The ground-state spin of spins 1/2 and 1 on a truncated tetrahedron with capped hexagons

Sites 1, 5, 6, 9, 10, 11, 13, 15 have spin s = 1; sites 2, 3, 4, 7, 8, 12, 14, 16 have spin s = 1/2. H = Σ J Sᵢ·Sⱼ over 42 bonds:
J = 2 on 1–5, 1–6, 1–13, 2–3, 2–12, 3–4, 4–8, 5–6, 6–13, 7–8, 7–14, 9–10, 9–11, 9–15, 10–11, 11–15, 12–16, 14–16
J = 1 on the path 11–12–…–16, 1–2, 1–3, 2–10, 2–13, 3–5, 3–10, 4–5, 4–9, 4–10, 5–7, 5–8, 6–7, 6–14, 7–15, 8–9, 8–15, 10–12, 11–16, 13–16
Without diagonalizing, which total spin from 0 to 12 has the least energy E(S)? M is the total Sᶻ.

Bounds are rounded outwards (lower ones down, upper ones up). Differences and the percentage come from the printed bounds.

Lieb–Mattis fails on the loop 1–2–3–1, with its 3 antiferromagnetic bonds. A best collinear state turns 2, 3, 5, 7, 9, 11, 13, 14 down and frustrates 14 bonds, for an energy −36 + 2×10 = −16 and |M| = 0.

S(A) sums the spins on the sites A, and a ⊗ b → c gives the sizes of two spins and of their sum. In a coupled state Sᵢ acts as gᵢS(A) (projection theorem), with g = 1 at first. Joining A to B adds the energy K times the product S(A)·S(B), where K = Σ J gᵢgⱼ over the bonds between them:
  Align S(1,6) to 2: g = 1/2, inner bonds 2×1 = 2.
  Align S(3,12) to 1: g = 1/2.
  Align S(5,13) to 2: g = 1/2.
  Align S(7,16) to 1: g = 1/2.
  Align S(9,11) to 2: g = 1/2, inner bonds 2×1 = 2.
  Align S(10,15) to 2: g = 1/2.
  S₂ with S(3,12), 1/2 ⊗ 1 → 1/2: product (0.75 − 0.75 − 2)/2 = −1, K = 2×2×(1/2) = 2, energy −2; g scales by (0.75 − 1)/0.75 = −1/3 and 4/3.
  S(2,3,12) with S₈, 1/2 ⊗ 1/2 → 1: product (2 − 0.75 − 0.75)/2 = 0.25, K = 0, energy 0; g scales by 1/2 and 1/2.
  S(7,16) with S₁₄, 1 ⊗ 1/2 → 1/2: product (0.75 − 2 − 0.75)/2 = −1, K = 2×2×(1/2) = 2, energy −2; g scales by (2 − 1)/0.75 = 4/3 and −1/3.
  S(1,6) with S(5,13), 2 ⊗ 2 → 0: product (0 − 6 − 6)/2 = −6, K = 4×2×(1/2)×(1/2) = 2, energy −12.
  S₄ with S(7,14,16), 1/2 ⊗ 1/2 → 1: product (2 − 0.75 − 0.75)/2 = 0.25, K = 0, energy 0; g scales by 1/2 and 1/2.
  S(2,3,8,12) with S(4,7,14,16), 1 ⊗ 1 → 0: product (0 − 2 − 2)/2 = −2, K = 2×2×(1/3)×(1/2) + 2×(1/2)×(1/2) + 2×(1/3)×(1/3) = 25/18, energy −25/9.
  S(9,11) with S(10,15), 2 ⊗ 2 → 0: product (0 − 6 − 6)/2 = −6, K = 4×2×(1/2)×(1/2) = 2, energy −12.
So min E ≤ 2×2 − 2×2 − 2×12 − 25/9 = −241/9, with S = 0. A matrix-product state certifies E(0) ≤ −27.858. Any sector with a lower bound above that is out.

Split H − 6M into solvable pieces and their symmetry images, whose minima add up to a lower bound. M′ is a piece's own M:
  S₂·S₃ − M′ is least at 1/2 ⊗ 1/2 → 0: −0.75 − 1×0 = −0.75; likewise S₄·S₈, S₇·S₁₄ and S₁₂·S₁₆
  2 S₂·S₁₂ − 2M′ is least at 1/2 ⊗ 1/2 → 0: 2×(−0.75) − 2×0 = −1.5; likewise S₃·S₄, S₇·S₈ and S₁₄·S₁₆
  0.5 S(1,2,13)² − 1.5M′ is least at spin 1/2: 0.5×0.75 − 1.5×(1/2) = −0.375 [8 images]
  0.5 S(1,5,6)² − 1.5M′ is least at spin 1: 0.5×2 − 1.5×1 = −0.5; likewise S(1,6,13)², S(9,10,11)² and S(9,11,15)²
  0.5 S(2,3,10)² − 1.5M′ is least at spin 1: 0.5×2 − 1.5×1 = −0.5; likewise S(4,5,8)², S(7,14,15)² and S(12,13,16)²
Bonds in several pieces get their full J: 2×1 = 2 on 1–5, 1–6, 2–3 (and bonds equivalent by symmetry). The pieces' fields total 4×1.5 = 6 on 1, 5, 6, 9, 10, 11, 13, 15; 2 + 2×1.5 + 1 = 6 on 2, 3, 4, 7, 8, 12, 14, 16. Subtract the squares' s(s+1) terms, 38. The sum is −4×0.75 − 4×1.5 − 8×0.375 − 4×0.5 − 4×0.5 − 38 = −54, so at M = S, E(S) ≥ −54 + 6S. That reaches −27.858 at S ≈ 4.36, and excludes S ≥ 5.

A moment bound minimizes ⟨H⟩ requiring only ⟨O†O⟩ ≥ 0 for spin polynomials O of a given degree, and that S² acts as S(S+1) in the moments used. Optimality adds two facts about a sector's lowest state: ⟨[H, Sᵢ·Sⱼ×Sₖ]⟩ = 0, and ⟨[O, [H, O]]⟩ ≥ 0 for O = Σ c Sᵢ·Sⱼ. Certified bounds on E(S) (costs are for S = 0), with a dash where one wasn't run:
S | multiplets | degree 1 (21 moments, <0.1 s) ≥ | degree 2 (878, 2 s) ≥ | + optimality (878, 2 s) ≥ | trial ≤
0 | 15,190 | −38.001 | −28.322 | −28.186 | −27.858
1 | 40,304 | −37.501 | −27.661 | −27.505 | −27.013
2 | 52,456 | −36.501 | −26.105 | – | –
3 | 50,456 | −34.899 | −23.605 | – | –
4 | 38,992 | −32.325 | −20.252 | – | –
The spins not listed are already excluded.

Degree 1 removes none; degree 2 removes S = 1 to 4. E(0) is enclosed to 0.328 (1.2% of 27.858). So the ground state has S = 0, as the collinear state suggests. The lowest level of another spin lies between −27.505 + 27.858 = 0.353 and −27.013 + 28.186 = 1.173 higher. In H − hM, no higher spin crosses before h = 0.353.

Uncertified, symmetrized ⟨Sᵢ·Sⱼ⟩ at S = 0 in the last relaxation (trial state in brackets), for one bond of each symmetry class: −0.17 (−0.14) on 1–2, −1.41 (−1.46) on 1–5, 0.78 (0.93) on 1–6, −0.33 (−0.32) on 2–3, −0.15 (−0.11) on 2–10, −0.50 (−0.53) on 2–12, 0.04 (0.06) on 2–13.